Charge transfer with four strictly correlated electrons on 9 sites of a face-centred cubic lattice

A finite lattice model has four electrons, at most one per site. With coordinates in units of 1/√2, the sites are A (0,0,0), B (1,0,1), C (0,1,1), D (2,1,1), E (2,0,2), F (1,1,2), G (3,1,2), H (2,2,2), J (2,1,3). The Coulomb pair energy 120/r is rounded to w = 120, 85, 69, 60, 54, 49, 45 at squared distances r² = 1, 2, 3, 4, 5, 6, 7. For 0 ≤ x ≤ 0.9 the mean occupations are ρ = A 0.4, B 0.9 − x, C 1 − x, D 0.4, E x, F 0.5, G 0.4, H 0.1 + x, J 0.3. A plan is a mixture of configurations (lists of occupied sites) with these means, and V(x) is the least mean repulsion of any plan.

The pair energies are
    B   C   D   E   F   G   H   J
A 120 120  69  60  69  45  49  45
B     120 120 120 120  69  69  69
C          85  69 120  54  69  60
D             120 120 120 120  85
E                 120 120  85 120
F                      85 120 120
G                         120 120
H                             120

Lower bounds. For a potential u on the sites, let c be the least of repulsion minus summed u over the 126 configurations. Averaging over a plan gives V(x) ≥ c + Σ u_i ρ_i(x), a line of slope u_E + u_H − u_B − u_C. Each u below is optimal at the stated x, and a configuration that attains c is in brackets.
1. At x = 0, u = (101, 192, 161, 106, 81, 141, 0, 19, 6) has c = 634 − 560 = 74 (ABCD) and Σuρ = 490.8 − 253x, so V ≥ 564.8 − 253x.
2. At x = 0.9, u = (0, 95, 45, 178, 162, 178, 147, 163, 147) has c = 503 − 503 = 0 (ADEH) and Σuρ = 409.9 + 185x, so V ≥ 409.9 + 185x.
3. Lines 1 and 2 cross at x ≈ 0.35, where u = (0, 80, 76, 96, 80, 125, 49, 58, 49) has c = 452 − 214 = 238 (ACEH) and Σuρ = 289 − 18x, so V ≥ 527 − 18x.
4. Lines 1 and 3 cross at x ≈ 0.16, where u = (20, 95, 80, 95, 39, 119, 5, 44, 0) has c = 508 − 239 = 269 (ABFG) and Σuρ = 277.4 − 92x, so V ≥ 546.4 − 92x.
5. Lines 2 and 3 cross at x ≈ 0.58, where u = (0, 97, 45, 127, 113, 127, 96, 105, 96) has c = 503 − 345 = 158 (ADEH) and Σuρ = 324.3 + 76x, so V ≥ 482.3 + 76x.
6. Lines 1 and 4 cross at x ≈ 0.11, where u = (59, 134, 119, 95, 39, 119, 5, 44, 0) has c = 547 − 356 = 191 (ABCH) and Σuρ = 367.1 − 170x, so V ≥ 558.1 − 170x.
7. Lines 3 and 4 cross at x ≈ 0.26, where u = (0, 80, 60, 80, 34, 109, 3, 42, 3) has c = 508 − 192 = 316 (ABFG) and Σuρ = 224.8 − 64x, so V ≥ 540.8 − 64x.
8. Lines 3 and 5 cross at x ≈ 0.48, where u = (0, 111, 74, 127, 113, 156, 82, 91, 82) has c = 508 − 365 = 143 (ADFG) and Σuρ = 369.2 + 19x, so V ≥ 512.2 + 19x.
9. Lines 2 and 5 cross at x ≈ 0.66, where u = (0, 97, 45, 173, 159, 173, 142, 151, 142) has c = 503 − 483 = 20 (ADEH) and Σuρ = 402.5 + 168x, so V ≥ 422.5 + 168x.
10. Lines 1 and 6 cross at x ≈ 0.08, where u = (85, 160, 145, 90, 65, 125, 0, 19, 6) has c = 528 − 390 = 138 (ABCG) and Σuρ = 425.2 − 221x, so V ≥ 563.2 − 221x.
11. Lines 5 and 8 cross at x ≈ 0.52, where u = (0, 111, 45, 127, 113, 127, 82, 91, 82) has c = 503 − 331 = 172 (ADEH) and Σuρ = 325.7 + 48x, so V ≥ 497.7 + 48x.
12. Lines 2 and 9 cross at x ≈ 0.74, where u = (0, 102, 45, 178, 169, 178, 147, 156, 147) has c = 503 − 503 = 0 (ADEH) and Σuρ = 415.5 + 178x, so V ≥ 415.5 + 178x.

Upper bounds. At both ends, and wherever the highest line changes, a plan attains it:
x = 0: 0.4 BCFG + 0.2 BCDJ + 0.1 ABCD + 0.1 ABCH + 0.1 ABCJ + 0.1 ACDF costs 0.4·568 + 0.2·539 + 0.1·634 + 0.1·547 + 0.1·534 + 0.1·583 = 564.8.
Lines 1 and 10, x = 1.6/32 = 0.05: 0.35 BCFG + 0.25 BCDJ + 0.15 ABCH + 0.1 ACDF + 0.05 ABCJ + 0.05 ABFG + 0.05 ACDE costs 0.35·568 + 0.25·539 + 0.15·547 + 0.1·583 + 0.05·534 + 0.05·508 + 0.05·523 = 552.15.
Lines 10 and 6, x = 5.1/51 = 0.1: 0.3 BCDJ + 0.3 BCFG + 0.1 ABCH + 0.1 ABFG + 0.1 ACDF + 0.1 ACEH costs 0.3·539 + 0.3·568 + 0.1·547 + 0.1·508 + 0.1·583 + 0.1·452 = 541.1.
Lines 6 and 4, x = 11.7/78 = 0.15: 0.3 BCFG + 0.25 BCDJ + 0.15 ACEH + 0.1 ABFG + 0.05 ABFH + 0.05 ACDF + 0.05 ACDJ + 0.05 BCDH costs 0.3·568 + 0.25·539 + 0.15·452 + 0.1·508 + 0.05·547 + 0.05·583 + 0.05·464 + 0.05·583 = 532.6.
Lines 4 and 7, x = 5.6/28 = 0.2: 0.3 BCDJ + 0.3 BCFG + 0.2 ACEH + 0.1 ABFH + 0.1 ADFG costs 0.3·539 + 0.3·568 + 0.2·452 + 0.1·547 + 0.1·508 = 528.
Lines 7 and 3, x = 13.8/46 = 0.3: 0.2 ADFJ + 0.2 BCEH + 0.2 BCFG + 0.1 ACEH + 0.1 ADFG + 0.1 BCDJ + 0.1 BCGH costs 0.2·508 + 0.2·532 + 0.2·568 + 0.1·452 + 0.1·508 + 0.1·539 + 0.1·501 = 521.6.
Lines 3 and 8, x = 14.8/37 = 0.4: 0.3 ADFJ + 0.3 BCEH + 0.2 BCGH + 0.1 ADFG + 0.1 CEFG costs 0.3·508 + 0.3·532 + 0.2·501 + 0.1·508 + 0.1·568 = 519.8.
Lines 8 and 11, x = 14.5/29 = 0.5: 0.2 AEFH + 0.2 BCGJ + 0.2 CDEH + 0.1 ADFG + 0.1 ADFJ + 0.1 BCEH + 0.1 BFGH costs 0.2·503 + 0.2·492 + 0.2·548 + 0.1·508 + 0.1·508 + 0.1·532 + 0.1·583 = 521.7.
Lines 11 and 5, x = 15.4/28 = 0.55: 0.25 AEFH + 0.2 BCGJ + 0.2 CDEH + 0.15 BFGH + 0.05 ADEH + 0.05 ADFG + 0.05 ADFJ + 0.05 CDEJ costs 0.25·503 + 0.2·492 + 0.2·548 + 0.15·583 + 0.05·503 + 0.05·508 + 0.05·508 + 0.05·539 = 524.1.
Lines 5 and 9, x = 59.8/92 = 0.65: 0.2 AEFH + 0.2 BFGH + 0.2 CEGH + 0.15 CDEJ + 0.1 ADEH + 0.1 ADFJ + 0.05 BDHJ costs 0.2·503 + 0.2·583 + 0.2·517 + 0.15·539 + 0.1·503 + 0.1·508 + 0.05·583 = 531.7.
Lines 9 and 12, x = 7/10 = 0.7: 0.3 AEFH + 0.2 CEGH + 0.1 ADEH + 0.1 BDHJ + 0.1 BFGH + 0.1 CDEJ + 0.1 DFGJ costs 0.3·503 + 0.2·517 + 0.1·503 + 0.1·583 + 0.1·583 + 0.1·539 + 0.1·650 = 540.1.
Lines 12 and 2, x = 5.6/7 = 0.8: 0.3 AEFH + 0.2 CEGH + 0.1 ADEH + 0.1 BDHJ + 0.1 DEHJ + 0.1 DFGJ + 0.1 EFGH costs 0.3·503 + 0.2·517 + 0.1·503 + 0.1·583 + 0.1·650 + 0.1·650 + 0.1·650 = 557.9.
x = 0.9: 0.3 EFGH + 0.2 AEFH + 0.2 DEHJ + 0.1 ADEH + 0.1 ADHJ + 0.1 CEGH costs 0.3·650 + 0.2·503 + 0.2·650 + 0.1·503 + 0.1·488 + 0.1·517 = 576.4.
Mixing neighbouring plans attains it in between, so V is exact throughout. Its greatest sag below its end-to-end chord is 50.16, and relative to that the largest gap was 90% with 2 lines, 19% with 3 or 4, 5.6% with 5 to 7, 2.6% with 8, 2.0% with 9, 1.4% with 10 and 0.82% with 11.

At a kink two potentials are optimal, so their difference stops a combination of counts n from fluctuating:
x | slope | in every optimal plan
0.05 | −253 → −221 | n(GHJ) − n(B) = 0
0.1 | −221 → −170 | 51n(H) + 31n(DG) + 20n(FJ) = 51, and also n(DGH) = 1
0.15 | −170 → −92 | n(ABC) = 2
0.2 | −92 → −64 | 23n(J) + 18n(GH) + 15n(E) + 10n(F) + 5n(BD) = 33, and also n(EFJ) = 1
0.3 | −64 → −18 | 15n(EGJ) − 8n(AB) = 7
0.4 | −18 → 19 | 35n(C) + 33n(A) + 2n(BDF) = 37, and also n(AC) = 1
0.5 | 19 → 48 | n(CF) = 1
0.55 | 48 → 76 | n(GHJ) − n(B) = 1
0.65 | 76 → 168 | n(ABC) = 1
0.7 | 168 → 178 | n(E) − n(AC) = 0
0.8 | 178 → 185 | n(H) − n(BE) = 0
For any bias b between 76 and 168, V(x) − bx is least at x = 0.65.